Sturmian bounds for H₈⁷⁺ as an evenly spaced chain

Nuclei 1–8, each of charge 1, are fixed on the z axis at 0, 1.2, 2.4, 3.6, 4.8, 6, 7.2 and 8.4. An electron in ℝ³, at distances r₁, …, r₈ from them, has H = −½Δ − 1/r₁ − … − 1/r₈ in atomic units. We enclose its ground energy E.

Bounds are rounded outwards (lower ones down, upper ones up), and the ratios Mv/v up for E's lower bound and down for its upper one. Gaps and percentages of −E come from the printed bounds.

The point group D∞h makes the sites within {1,8}, {2,7}, {3,6} and {4,5} equivalent. The table gives the distances Rᵢⱼ, the potential of the other charges Zⱼ, and ⟨H⟩ (rounded up) in each nucleus's own 1s orbital. Distances, overlaps and matrices are shown rounded, but used unrounded.
site | to 1 | to 2 | to 3 | to 4 | to 5 | to 6 | to 7 | to 8 | Σ Zⱼ/Rᵢⱼ | 1s energy
1 | 0 | 1.2 | 2.4 | 3.6 | 4.8 | 6 | 7.2 | 8.4 | 2.16 | −2.48
2 | 1.2 | 0 | 1.2 | 2.4 | 3.6 | 4.8 | 6 | 7.2 | 2.88 | −3.02
3 | 2.4 | 1.2 | 0 | 1.2 | 2.4 | 3.6 | 4.8 | 6 | 3.15 | −3.29
4 | 3.6 | 2.4 | 1.2 | 0 | 1.2 | 2.4 | 3.6 | 4.8 | 3.26 | −3.40
Site 4 gives E ≤ −3.40, and merging all 8 units of charge gives E ≥ −32.

In the inner product of −½Δ + k²/2, k/rᵢ = Σₙ Pᵢₙ/n, where Pᵢₙ projects on the n² Sturmians of shell n about site i (hydrogen orbitals, all with exponent k). So H ≥ −k²/2 exactly when K = Σ ZᵢPᵢₙ/n is at most k (Birman–Schwinger). Past shell N, replacing 1/n by 1/(N+1) raises K and gives a lower bound on E, while replacing it by 0 gives an upper bound. As Σₙ Pᵢₙ = 1, either leaves a finite matrix.

For N = 1, K ≤ 4 + ½Σ ZᵢPᵢ₁, and that sum's nonzero eigenvalues are those of Mᵢⱼ = S(Rᵢⱼ)Zⱼ, with the overlap S(R) = (1+kR)e^(−kR). For a positive v, the top one lies between the least and greatest (Mv)ᵢ/vᵢ (Collatz–Wielandt). At k = 4.6, S(1.2) = 0.026 and the rest are under 0.0005. Here are M, with its columns summed over equivalent sites, and a v:
M | 1,8 | 2,7 | 3,6 | 4,5 | v | Mv/v
1 | 1.000 | 0.026 | <0.001 | <0.001 | 1 | 1.027
2 | 0.026 | 1.000 | 0.026 | <0.001 | 1 | 1.053
3 | <0.001 | 0.026 | 1.000 | 0.026 | 1 | 1.053
4 | <0.001 | <0.001 | 0.026 | 1.026 | 1 | 1.053
So K ≤ 4 + 1.053/2 ≤ 4.6, and E ≥ −10.58.
For the upper bound, K ≥ Σ ZᵢPᵢ₁. At k = 1.8, S(1.2) = 0.364, S(2.4) = 0.071, S(3.6) = 0.011, S(4.8) = 0.0017 and the rest are under 0.0005. Here are M, with its columns summed over equivalent sites, and a v:
M | 1,8 | 2,7 | 3,6 | 4,5 | v | Mv/v
1 | 1.000 | 0.364 | 0.071 | 0.013 | 3 | 1.808
2 | 0.364 | 1.000 | 0.366 | 0.082 | 5 | 1.863
3 | 0.071 | 0.366 | 1.011 | 0.435 | 7 | 1.800
4 | 0.013 | 0.082 | 0.435 | 1.364 | 8 | 1.801
So K reaches 1.800 ≥ 1.8, and E ≤ −1.62.

More shells, with k tuned, give these bounds in interval arithmetic. Only functions invariant under D∞h are needed, as the ground state is positive.
N | functions | tail 8/(N+1) | lower | upper | gap/(−E) | time
1 | 4 | 4 | −10.3 | −1.6 | 230% | 50 ms
2 | 12 | 8/3 | −6.02 | −2.16 | 102% | 50 ms
3 | 24 | 2 | −4.75 | −2.68 | 55% | 40 ms
4 | 40 | 8/5 | −4.25 | −2.99 | 33% | 40 ms
6 | 84 | 8/7 | −3.91 | −3.44 | 12% | 60 ms
8 | 144 | 8/9 | −3.83 | −3.66 | 4.5% | 70 ms
12 | 312 | 8/13 | −3.799 | −3.771 | 0.74% | 0.2 s
16 | 544 | 8/17 | −3.7939 | −3.7845 | 0.25% | 0.5 s
20 | 840 | 8/21 | −3.7924 | −3.7877 | 0.12% | 2.5 s
From N = 12 to 20 the gap falls like N^−3.5. The upper bound passes site 4's −3.40 by N = 6. An uncertified Ritz calculation in 380 Gaussians gives −3.7907.

A cut only misprices the weight beyond it. Here, uncertified, are the N = 20 trial state's weights ⟨Pᵢₙ⟩ in percent, the Gaussians' ⟨1/rᵢ⟩ = −∂E/∂Zᵢ, and the same derivative of the N = 2 lower bound.
site | n=1 | 2 | 3 | 4 | 5 | 6 | 7 | 8 | 9 | n>9 | ⟨1/rᵢ⟩ | at N=2
1 | 0.2 | 0.9 | 3.1 | 6.8 | 11.5 | 15.6 | 16.7 | 14.5 | 10.8 | 19.9 | 0.263 | 1.06
2 | 2.9 | 6.2 | 11.9 | 16.1 | 17.4 | 15.8 | 11.6 | 7.0 | 4.1 | 7.0 | 0.406 | 1.22
3 | 15.3 | 18.1 | 20.9 | 16.9 | 12.4 | 7.2 | 4.2 | 1.8 | 1.1 | 2.1 | 0.691 | 1.43
4 | 33.6 | 28.3 | 20.8 | 8.6 | 5.2 | 1.1 | 1.2 | 0.2 | 0.3 | 0.7 | 1.00 | 1.57
So ⟨−½Δ⟩ ≈ −3.791 + 2×0.263 + 2×0.406 + 2×0.691 + 2×1.00 ≈ 0.93. Cutting only some sites from 20 shells to 2 drops the lower bound from −3.793 to −4.522 for {1,8} (19% of −E), −4.298 for {2,7} (13%), −4.038 for {3,6} (6.5%) and −3.923 for {4,5} (3.4%).

Changing the charge of {3,6}, at N = 20:
charge | E
0.25 | [−2.8370, −2.8332]
0.5 | [−3.1411, −3.1373]
0.75 | [−3.4578, −3.4538]
1 | [−3.7924, −3.7877]
1.25 | [−4.1533, −4.1467]
1.5 | [−4.553, −4.541]
E is concave in it, with slope −2⟨1/r₃⟩. So the chords from 1 to 0.75 and 1.25 prove 0.65 ≤ ⟨1/r₃⟩ ≤ 0.732.